Using the spin of an open shell in a 2-RDM bound: 5 electrons in 5 orbitals of GeCl at 2.15 Å

GeCl, with its nuclei 2.15 Å apart along z. We keep 5 electrons in 5 localized ROHF/def2-SVP orbitals of the doublet, and freeze the other 44. Filled in the mean field: 1 = s(Ge), 2 = σ(Ge–Cl). Half filled: 3 = px(Ge). Empty: 4 = py(Ge), 5 = σ*(Ge–Cl).

H = Σ h_pq E_pq + ½ Σ (pq|rs)(E_pq E_rs − δ_qr E_ps), where E_pq = a_p†a_q + b_p†b_q, and a and b annihilate up and down electrons. Our bounds are for this finite model, defined by these rounded integrals, with h_pq = h_qp, (pq|rs) = (qp|rs) = (rs|pq) and all others zero. All energies are in millihartree.
h11 = −1806, h22 = −2148, h33 = −1456, h44 = −1483, h55 = −1410, h12 = −156, h15 = −111, h25 = −33
(11|11) = 422, (11|22) = 273, (11|33) = 352, (11|44) = 358, (11|55) = 330, (22|22) = 598, (22|33) = 277, (22|44) = 288, (22|55) = 394, (33|33) = 341, (33|44) = 308, (33|55) = 299, (44|44) = 352, (44|55) = 307, (55|55) = 351
(12|12) = 11, (13|13) = 75, (14|14) = 76, (15|15) = 53, (23|23) = 5, (24|24) = 6, (25|25) = 76, (34|34) = 19, (35|35) = 19, (45|45) = 20
(11|15) = −20, (11|25) = 53, (22|12) = 26, (22|15) = 68, (22|25) = −82, (33|12) = 8, (33|15) = 9, (33|25) = 34, (44|12) = 9, (44|15) = 12, (44|25) = 33, (55|12) = 14, (55|15) = 24, (55|25) = −3
(12|15) = 21, (12|25) = 9, (13|23) = 4, (13|35) = 12, (14|24) = 4, (14|45) = 14, (15|25) = −7, (23|35) = 8, (24|45) = 8

How cheaply can we narrow the window on the energy E of the lowest doublet, and how much comes from its spin alone? The variational 2-RDM (two-electron reduced density matrix) lower bound, or bootstrap, is a semidefinite program. Its unknowns are the one- and two-body moments (expectation values), and it minimizes ⟨H⟩ under conditions that the true state meets. The moments that it finds, the minimizer, need not be those of any state. They can be taken real, and averaged over spin rotations and the changes of orbitals' signs that leave H unchanged. For an open shell, averaging over rotations makes the program smaller but the bound weaker. We start with the sum rules ⟨N⟩ = 5, ⟨E_pq N⟩ = 5⟨E_pq⟩ and ⟨S²⟩ = ¾, and with ⟨O†O⟩ ≥ 0 for every O that removes two electrons (the P condition), adds two (Q) or moves one (G). Our plan from the start is to take the state with Sz = S in place of the average over rotations. In the first step we compare that with some cheap conditions, and then we set a target for the gap. At each later step we try further conditions, going on to larger ones, up to a limit, if none gains much. We shortlist them by their results, and from that list keep the cheapest that meets the target, or else the cheapest that gains at least nine tenths as much as the best.

For orbital 1, say, α1 = a1†a1, β1 = b1†b1, α1′ = 1 − α1, n1 = E11, m1 = 2 − n1, q1 = n1 − 1, S1 is its spin, and s1 projects on single occupation. A configuration lists the number of electrons in each orbital. The upper bound comes from a trial state, here the lowest doublet eigenvector, at −6113.291. Its main configurations, with their weights rounded down, are 22100 97.6%, 02120 1.5%, 20102 0.31%, 02102 0.26%, 12101 0.07%, 11102 0.06%. Numbers are computed in floating point unless they are called proved. Proved bounds are rounded outwards. Unproved energies and gains can be off by 1 in their last digit, as we round them so that they add up. Working uses the printed numbers, an expectation value given without working uses the unrounded moments, and a 0 may be a small number rounded.

Step 1. P, Q and G give −6116.633, which leaves a gap of 3.342. We show a few of the moments, rounded, in units of 10⁻⁴. We mostly pick ones that differ a lot from the trial state's, or that a test below depends on.
moment | meaning | trial state | minimizer
q3 | excess electrons in px(Ge) | 0 | −328
s3 | px(Ge) singly occupied | 10000 | 9671
S1·S3 | spin correlation of s(Ge) and px(Ge) | −5 | 49
S2·S3 | spin correlation of σ(Ge–Cl) and px(Ge) | −2 | −66
S2·S4 | spin correlation of σ(Ge–Cl) and py(Ge) | 0 | −48
S3·S5 | spin correlation of px(Ge) and σ*(Ge–Cl) | −1 | −54
E51 | an electron from s(Ge) to σ*(Ge–Cl) | 157 | 57
Against the trial state, the minimizer changes the terms of H that move no electrons by +3.28. Among the others, it saves most on moving an electron from s(Ge) to σ*(Ge–Cl) (−2.06), then a pair from σ(Ge–Cl) to σ*(Ge–Cl) (−1.47), then a pair from s(Ge) to py(Ge) (−1.43).

In this step we search separately for inequalities that involve the total spin, and reserve up to two numbered tests for them, even if other kinds of test promise more. To find the other numbered tests, we scan thousands of simple inequalities and equations at the minimizer, and pick a few that it breaks, favouring short ones with a large estimated gain.

(1) Let T = S2 + S5, the spin of σ(Ge–Cl) and σ*(Ge–Cl), and R = S − T. They must couple to spin ½, so T·S = ½(S² + T² − R²) is 0 if T² = 0, and otherwise has these ranges: T² = ¾, −¼ to ¾; T² = 2, −½ to 1. So T² + 3 T·S ≥ 0.
⟨T²⟩ = ⟨¾ s2 + ¾ s5 + 2 S2·S5⟩ = ¾(32) + ¾(3) + 2(−1) = 24.25
⟨T·R⟩ = ⟨S1·S2 + S2·S3 + S2·S4 + S1·S5 + S3·S5 + S4·S5⟩ = −8 + (−66) + (−48) + 0 + (−54) + 12 = −164
With T·S = T² + T·R, ⟨T² + 3 T·S⟩ = ⟨4 T² + 3 T·R⟩ = 4(24.25) + 3(−164) = −395, which is impossible. The trial state gives 37.

(2) While σ(Ge–Cl) holds one electron, the other orbitals have spin 0 or 1, to make ½ in all. Then S2·S = ½(S² + S2² − (S − S2)²) is ¾ or −¼. So S2·S ≥ −¼ s2.
⟨S2·S⟩ = ⟨¾ s2 + S1·S2 + S2·S3 + S2·S4 + S2·S5⟩ = ¾(32) + (−8) + (−66) + (−48) + (−1) = −99
⟨¼ s2 + S2·S⟩ = ¼(32) + (−99) = −91, which is impossible. The trial state gives 2.5.

(3) The spin of px(Ge) can couple to s(Ge) only while that holds one electron, and S1·S3 is −¾ in a singlet and ¼ in a triplet. So S1·S3 ≤ ¼ s1.
⟨¼ s1 − S1·S3⟩ = ¼(7) − 49 ≈ −47, which is impossible. The trial state gives 9.7. Mixing in 47/56.7 ≈ 83% of the trial state would repair it, so alone it can close at most that much of the gap.

Erdahl's T1 condition is ⟨O†O + OO†⟩ ≥ 0 for any sum O of products of three annihilators. The three-body terms cancel. T2 is like T1, but for products of a creator followed by two annihilators. T2′ extends T2 by letting each of its two squares add its own single annihilators, on any of the same orbitals, to O. Three sets in braces give the orbitals for each of O's three factors. Doublet or quartet limits O to that spin.
A condition's cost is its number of Lagrange multipliers: one for an equation or inequality, and r(r + 1)/2 for each spin block with r rows, which makes 1000 for P, Q and G. Its least eigenvalue is that of its matrix at the current minimizer, in the moments' units, with a row for each distinct product of operators. Its gain is the rise in the bound when we add it and solve again.
Instead of averaging over rotations, we can take the member |ψ⟩ of the multiplet with Sz = S. Its up and down moments are then separate unknowns, the sum rules say that N↑ − 3, N↓ − 2 and S₊ = Σ a_p†b_p annihilate it, and each block has one change in Sz instead of one spin.
To search for good orbitals for a type of condition, we estimate the gains of many choices, solve with up to three of the most promising, and list the best. Other candidates may just take the orbitals of a numbered test. In all we solve with 11 conditions, and list 9.
condition | cost | least eigenvalue | gain
(3) alone | 1 | – | 0.091
(1) alone | 1 | – | 0.311
(2) alone | 1 | – | 0.217
(3) for every choice of orbitals | 20 | – | 0.179
doublet T2 on {1,5}†{1,3}{3,5} | 105 | −146 | 0.956
doublet T1 on {1,5}{2,3}{3,4} | 105 | −115 | 1.179
T2 on {1,2,5}†{3}{1,2,5} | 216 | −147 | 2.152
T2′ on {1,2,5}†{3}{1,2,5} | 396 | −151 | 2.160
P, Q and G for Sz = S | 2795 | – | 2.592
Taking Sz = S gains most in this table, but we put a low cap on the others' cost. Adding all of T1 instead would gain 2.235 at a cost of 875. As planned, we take Sz = S from now on, and the gap falls to 0.750. We set a target of 0.1.

Step 2.
moment | meaning | trial state | minimizer
m1n5 | holes in s(Ge) times electrons in σ*(Ge–Cl) | 130 | 192
n4n5 | electrons in py(Ge) times electrons in σ*(Ge–Cl) | 3 | 89
α3 − β3 | spin density of px(Ge) | 9989 | 9940
α4 − β4 | spin density of py(Ge) | 0 | 46
E51 | an electron from s(Ge) to σ*(Ge–Cl) | 157 | 128

The negative eigenvalues of the whole T1 matrix, over spin orbitals, add up to −224 in those units, with most weight on products of the orbitals 115 (12%), 144 (9%), 245 (9%) and 125 (8%). Those of T2 add up to −1103, led by 1†25 (8%), 1†24 (8%), 4†25 (6%) and 5†15 (5%).

(4) In a doublet, the spins of s(Ge) and σ*(Ge–Cl) are correlated equally along every axis, since 3 S1z S5z − S1·S5 has spin 2, which can't couple ½ to ½.
⟨3 S1z S5z − S1·S5⟩ = ⟨−½ α1′α5 + ½ β1′α5 + ½ α1′β5 + a1†b5†b1a5 − ½ β1′β5⟩ = −½(50) + ½(52) + ½(42) + (−2) − ½(48) = −4, which is impossible.

(5) This tests the amplitude for moving a pair from s(Ge) to py(Ge) with the T1 operators u = a1b1a5, v = a2b2a5 and w = a4b4a5, writing (u,v) for ⟨u†v + vu†⟩.
(u,u) = ⟨α1β1α5 + α1′β1′α5′⟩ = ⟨α5 + α1′β1′ − α1′α5 − β1′α5⟩ = 77 + 188 − 50 − 52 = 163
(v,v) = ⟨α2β2α5 + α2′β2′α5′⟩ = ⟨α5 + α2′β2′ − α2′α5 − β2′α5⟩ = 77 + 37 − 45 − 48 = 21
(w,w) = ⟨α4β4α5 + α4′β4′α5′⟩ = ⟨1 − α4 − β4 − α5 + α4β4 + α4α5 + β4α5⟩ = 10000 − 214 − 167 − 77 + 167 + 31 + 18 = 9758
(u,v) = ⟨a2†b2†b1a1⟩ = 40
(u,w) = ⟨a4†b4†b1a1⟩ = −1251
(v,w) = ⟨a4†b4†b2a2⟩ = −66
For O = 9u − 7v + w, (O,O) = 81(163) + 49(21) + 9758 − 126(40) + 18(−1251) − 14(−66) = −2644, which is impossible. The trial state gives 817. So alone it can close at most 2644/3461 ≈ 76% of the gap.

Braces limit O to some orbitals. We can ask that a few orbitals have a positive reduced density matrix, with only the electron numbers and spins that the other orbitals can complete. Its higher moments are new unknowns, shared with any other condition on those orbitals. Spin-resolved P, Q and G count only the part of O|ψ⟩ whose spin equals its Sz = M ≥ 0. With O′ = [S₊, O] and O″ = [S₊, O′], its squared norm is ⟨O†O⟩ − ⟨O′†O′⟩/(2M + 2) + ⟨O″†O″⟩/(2(2M + 2)(2M + 3)). The quadrupole sum rules say that all two-body operators of spin 2 have zero expectation in a doublet.
We solve with 16 conditions, and list 11.
condition | cost | least eigenvalue | gain
(5) alone | 1 | – | 0.170
(5) with any coefficients | 6 | −20 | 0.198
density matrix of {3,5} | 26 | – | 0.024
quadrupole sum rules | 55 | – | 0.227
T1 on {1,2,5} | 92 | −10 | 0.238
T2 on {1,5} | 116 | −1.7 | 0.002
spin-resolved P | 380 | −12 | 0.115
spin-resolved Q | 380 | −13 | 0.086
T1 on {4,5}{1,2,4}{1,2,5} | 526 | −23 | 0.488
T2 on {1,5}†{2,5}{1,2,5} | 548 | −18 | 0.325
spin-resolved G | 1600 | −24 | 0.367
We keep T1 on {4,5}{1,2,4}{1,2,5}, and the gap falls to 0.262.

Step 3.
moment | meaning | trial state | minimizer
q3 | excess electrons in px(Ge) | 0 | −142
s3 | px(Ge) singly occupied | 10000 | 9848
α3 − β3 | spin density of px(Ge) | 9989 | 9831
α4 − β4 | spin density of py(Ge) | 0 | 158
E31² | a pair from s(Ge) to px(Ge) | 0 | −55

The negative eigenvalues of T1 add up to −73, led by 235 (18%), 123 (10%), 125 (8%) and 223 (8%). Those of T2 add up to −274, led by 1†25 (12%), 5†35 (10%), 5†15 (7%) and 5†23 (5%).

(6) In a doublet, the spins of s(Ge) and py(Ge) are correlated equally along every axis, since S1·S4 − 3 S1z S4z has spin 2, which can't couple ½ to ½.
⟨S1·S4 − 3 S1z S4z⟩ = ⟨½ α1′α4 − ½ β1′α4 − ½ α1′β4 − a1†b4†b1a4 + ½ β1′β4⟩ = ½(162) − ½(170) − ½(155) − 0 + ½(156) = −3.5, which is impossible.

We solve with 13 conditions, and list 9.
condition | cost | least eigenvalue | gain
density matrix of {3,5} | 26 | – | 0.007
quadrupole sum rules | 55 | – | 0.050
T1 on {1,2,5} | 92 | −3.3 | 0.041
T2 on {1,2,5}†{3}{5} | 102 | −8.1 | 0.026
T2 on {3,5} | 116 | −0.64 | 0.000
T1 on {3}{2,3}{1,2,5} | 116 | −4.9 | 0.032
spin-resolved Q | 380 | −1.6 | 0.009
spin-resolved P | 380 | −3.2 | 0.022
spin-resolved G | 1600 | −11 | 0.104
We keep spin-resolved G, and the gap falls to 0.158.

Step 4. The unit is now 10⁻⁵.
moment | meaning | trial state | minimizer
s3 | px(Ge) singly occupied | 100000 | 99216
m1n4 | holes in s(Ge) times electrons in py(Ge) | 6209 | 6375
m2n4 | holes in σ(Ge–Cl) times electrons in py(Ge) | 111 | 427
α3 − β3 | spin density of px(Ge) | 99892 | 99099
α4 − β4 | spin density of py(Ge) | 0 | 767
Against the trial state, the minimizer changes the terms of H that move no electrons by +0.516. Among the others, it saves most on moving a pair from s(Ge) to px(Ge) (−0.214), then a pair from s(Ge) to σ*(Ge–Cl) (−0.146), then a pair from σ(Ge–Cl) to σ*(Ge–Cl) (−0.093).

The negative eigenvalues of T1 add up to −349, led by 235 (12%), 125 (10%), 133 (9%) and 115 (8%). Those of T2 add up to −1425, led by 1†25 (11%), 1†24 (5%), 5†35 (4%) and 5†25 (4%).

(7) This tests the amplitude for moving a pair from s(Ge) to σ*(Ge–Cl) with the T1 operators u = a1b1b4, v = a3b3b4, w = a2b2b4 and x = b4a5b5.
(u,u) = ⟨α1β1β4 + α1′β1′β4′⟩ = ⟨β4 + α1′β1′ − α1′β4 − β1′β4⟩ = 289
(v,v) = ⟨α3β3β4 + α3′β3′β4′⟩ = ⟨1 − α3 − β3 − β4 + α3β3 + α3β4 + β3β4⟩ = 745
(w,w) = ⟨α2β2β4 + α2′β2′β4′⟩ = ⟨β4 + α2′β2′ − α2′β4 − β2′β4⟩ = 1860
(x,x) = ⟨β4α5β5 + β4′α5′β5′⟩ = ⟨1 − β4 − α5 − β5 + β4α5 + β4β5 + α5β5⟩ = 97662
(u,v) = ⟨a3†b3†b1a1⟩ = −143
(u,w) = ⟨a2†b2†b1a1⟩ = 383
(u,x) = ⟨a5†b5†b1a1⟩ = −5219
(v,w) = ⟨a3†b3†b2a2⟩ = 23
(v,x) = ⟨a5†b5†b3a3⟩ = 9
(w,x) = ⟨a5†b5†b2a2⟩ = −5725
For O = 20u + 4v − w + x, (O,O) = 400(289) + 16(745) + 1860 + 97662 + 160(−143) − 40(383) + 40(−5219) − 8(23) + 8(9) − 2(−5725) = −8580, which is impossible. The trial state gives 98.

(8) X = α4 + α5 − β1′ − β2′ takes integer values, so X(X − 1) ≥ 0.
⟨½X(X − 1)⟩ = ⟨β1′ + β2′ + β1′β2′ − β1′α4 − β1′α5 − β2′α4 − β2′α5 + α4α5⟩ = 1954 + 403 + 32 − 1627 − 381 − 178 − 382 + 164 = −15, which is impossible. The trial state gives 1.8.

We solve with 16 conditions, and list 12.
condition | cost | least eigenvalue | gain
(8) alone | 1 | – | 0.002
(7) with any coefficients | 10 | −20 | 0.041
density matrix of {1,2} | 26 | – | 0.000
(8) for every choice of orbitals | 30 | – | 0.002
quadrupole sum rules | 55 | – | 0.008
T1 on {1,2,5} | 92 | −9.8 | 0.017
T2 on {1,2} | 116 | 1.7 | 0.000
spin-resolved P | 380 | −6.0 | 0.002
spin-resolved Q | 380 | −2.1 | 0.003
T1 on {1,5}{1,2,5}{2,3,5} | 440 | −28 | 0.047
T1 on {4}{1,2,3,5}{1,2,3,5} | 548 | −24 | 0.051
T2 on {1,5}†{2,5}{1,2,5} | 548 | −29 | 0.049
The last addition has cut the gain of spin-resolved P from 0.022 to 0.002. We keep T1 on {1,5}{1,2,5}{2,3,5}, and the gap falls to 0.111.

Step 5.
moment | meaning | trial state | minimizer
q3 | excess electrons in px(Ge) | 0 | −602
s3 | px(Ge) singly occupied | 100000 | 99357
m1n4 | holes in s(Ge) times electrons in py(Ge) | 6209 | 6339
α3 − β3 | spin density of px(Ge) | 99892 | 99244
α4 − β4 | spin density of py(Ge) | 0 | 637

The negative eigenvalues of T1 add up to −163, led by 114 (13%), 115 (12%), 125 (11%) and 133 (10%). Those of T2 add up to −705, led by 1†25 (13%), 2†11 (5%), 1†11 (5%) and 5†14 (4%).

(9) This tests the amplitude for moving a pair from s(Ge) to σ*(Ge–Cl) with the T1 operators u = a1b1b4, v = a1b2b4, w = a3b3b4 and x = b4a5b5.
(u,u) = ⟨α1β1β4 + α1′β1′β4′⟩ = ⟨β4 + α1′β1′ − α1′β4 − β1′β4⟩ = 282
(v,v) = ⟨α1β2β4 + α1′β2′β4′⟩ = ⟨β4 + α1′β2′ − α1′β4 − β2′β4⟩ = 68
(w,w) = ⟨α3β3β4 + α3′β3′β4′⟩ = ⟨1 − α3 − β3 − β4 + α3β3 + α3β4 + β3β4⟩ = 627
(x,x) = ⟨β4α5β5 + β4′α5′β5′⟩ = ⟨1 − β4 − α5 − β5 + β4α5 + β4β5 + α5β5⟩ = 97674
(u,v) = ⟨−b2†b1α1′ + b2†b1β4⟩ = −82
(u,w) = ⟨a3†b3†b1a1⟩ = −119
(u,x) = ⟨a5†b5†b1a1⟩ = −5188
(v,w) = ⟨a3†b3†b2a1⟩ = 32
(v,x) = ⟨a5†b5†b2a1⟩ = 1763
(w,x) = ⟨a5†b5†b3a3⟩ = 7
For O = 17u − 6v + 3w + x, (O,O) = 289(282) + 36(68) + 9(627) + 97674 − 204(−82) + 102(−119) + 34(−5188) − 36(32) − 12(1763) + 6(7) = −6805, which is impossible. The trial state gives 5.4.

(10) X = α4 + α5 − β3 − β5 takes integer values, so X(X − 1) ≥ 0.
⟨½X(X − 1)⟩ = ⟨β3 + β5 − β3α4 − β3α5 + β3β5 + α4α5 − α4β5 − α5β5⟩ = 77 + 668 − 40 − 55 + 0 + 102 − 99 − 666 = −13, which is impossible. The trial state gives 2.8.

We solve with 16 conditions, and list 12.
condition | cost | least eigenvalue | gain
(9) alone | 1 | – | 0.037
(9) with any coefficients | 10 | −21 | 0.044
quadrupole sum rules | 55 | – | 0.008
(10) for every choice of orbitals | 60 | – | 0.002
T1 on {1,2,3} | 92 | −5.9 | 0.000
T2 on {1,2} | 116 | 1.5 | 0.000
density matrix of {1,2,5} | 205 | – | 0.060
spin-resolved P | 380 | −2.0 | 0.001
spin-resolved Q | 380 | −1.1 | 0.002
T1 on {1,3,5}{1,3,5}{3,4,5} | 482 | −16 | 0.032
T2 on {1,5}†{2,5}{1,2,5} | 548 | −14 | 0.025
T1 on {4}{1,2,3,5}{1,2,3,5} | 548 | −22 | 0.054
We keep (9) alone, and the gap falls to 0.074.

That meets the target. All three spin-resolved conditions and the quadrupole sum rules, in place of our additions, would leave 0.360. Leaving out each addition in turn would lose 0.163, 0.038, 0.054 and 0.037. For comparison, P, Q and G for Sz = S would leave 0.035 with all of T1 at a cost of 2660, or 0.000 with all of T2′ at a cost of 36960.

For the conditions that we kept, the Lagrange multipliers write H as a constant plus terms with nonnegative expectation values (a sum-of-squares certificate, too long to print). Rounding them and the trial state, checking in exact arithmetic and rounding the result outwards proves −6113.365 ≤ E ≤ −6113.290.
Evaluating the certificate in the trial state shows where the remaining gap is, rounded so as to add up: 0.004 in P, 0.020 in Q, 0.007 in G, 0.010 in T1 on {4,5}{1,2,4}{1,2,5}, 0.019 in spin-resolved G and 0.014 in T1 on {1,5}{1,2,5}{2,3,5}. The other condition has under 0.001.